A Delsarte–Yudin test of the axes through a regular simplex with 20 vertices as a ground state of 1/(r² + 1)² on ℝP¹⁸

N = 20 undirected axes in ℝ¹⁹ act as classical particles. Two at an angle θ have the distance r = sin θ. The energy E sums 1/(r² + 1)² over all 190 pairs, and E₀ is its minimum. The candidate is the axes through the vectors in ℝ²⁰ with 1 entry 19 and 19 entries −1, normalized, in the hyperplane of zero sum.

Bounds are rounded outwards (lower ones down, upper ones up).

Each has squared length 380. Moving j of the positive entries, in C(1, j) C(19, j) ways, lowers the dot product by 400j, so the inner product of the unit vectors is 1 − (20/19)j. For axes these inner products are squared.

With t = cos²θ, a pair has f(t) = 1/(2 − t)². The zonal polynomials of ℝP¹⁸ are P₁ = (19t − 1)/18, P₂ = (161t² − 42t + 1)/120, P₃ = (1035t³ − 575t² + 69t − 1)/528, … Decimals are calculated from unrounded values, and then rounded.
t | partners n | f | P₁ | P₂ | P₃
1/361 | 19 | 130321/519841 | −1/19 | 961/130321 | −0.0015403
So E/N = ½ Σ n f = 2476099/1039682. The candidate's structure factors S_k = 1 + Σ n P_k are S₁ = 0, S₂ = 7820/6859, S₃ = 0.97074, so it's a 1-design. Any configuration's S_k are sums of squares, and for h = Σ c_k P_k,
2E/N = 20c₀ − h(1) + Σ n (f − h) + Σ_(k≥1) c_k S_k.
A bound needs h ≤ f and c₁, c₂, … ≥ 0.

Equality needs h to touch f at the candidate's value of t, tangentially. That takes degree 1, which the design's strength covers. At t = 1/361, f = 130321/519841 and f′ = 0.25104167, so the tangent is h = 0.26321128 + 0.23782895 P₁. The slack f − h = (130321/374805361)(t − 1/361)²(2165 − 722t)/(2 − t)² is nonnegative on [0, 1).

Hence E₀/N ≥ (20c₀ − h(1))/2 ≈ (20 × 0.26321128 − 0.5010402)/2. Both slack sums vanish exactly on the candidate, so it is a ground state, and 2.381592 ≤ E₀/N ≤ 2.381593. Newton's products have no negative coefficient on P₁, P₂, …, so the proof works for every f with nonnegative derivatives: the candidate is universally optimal in Cohn and Kumar's sense.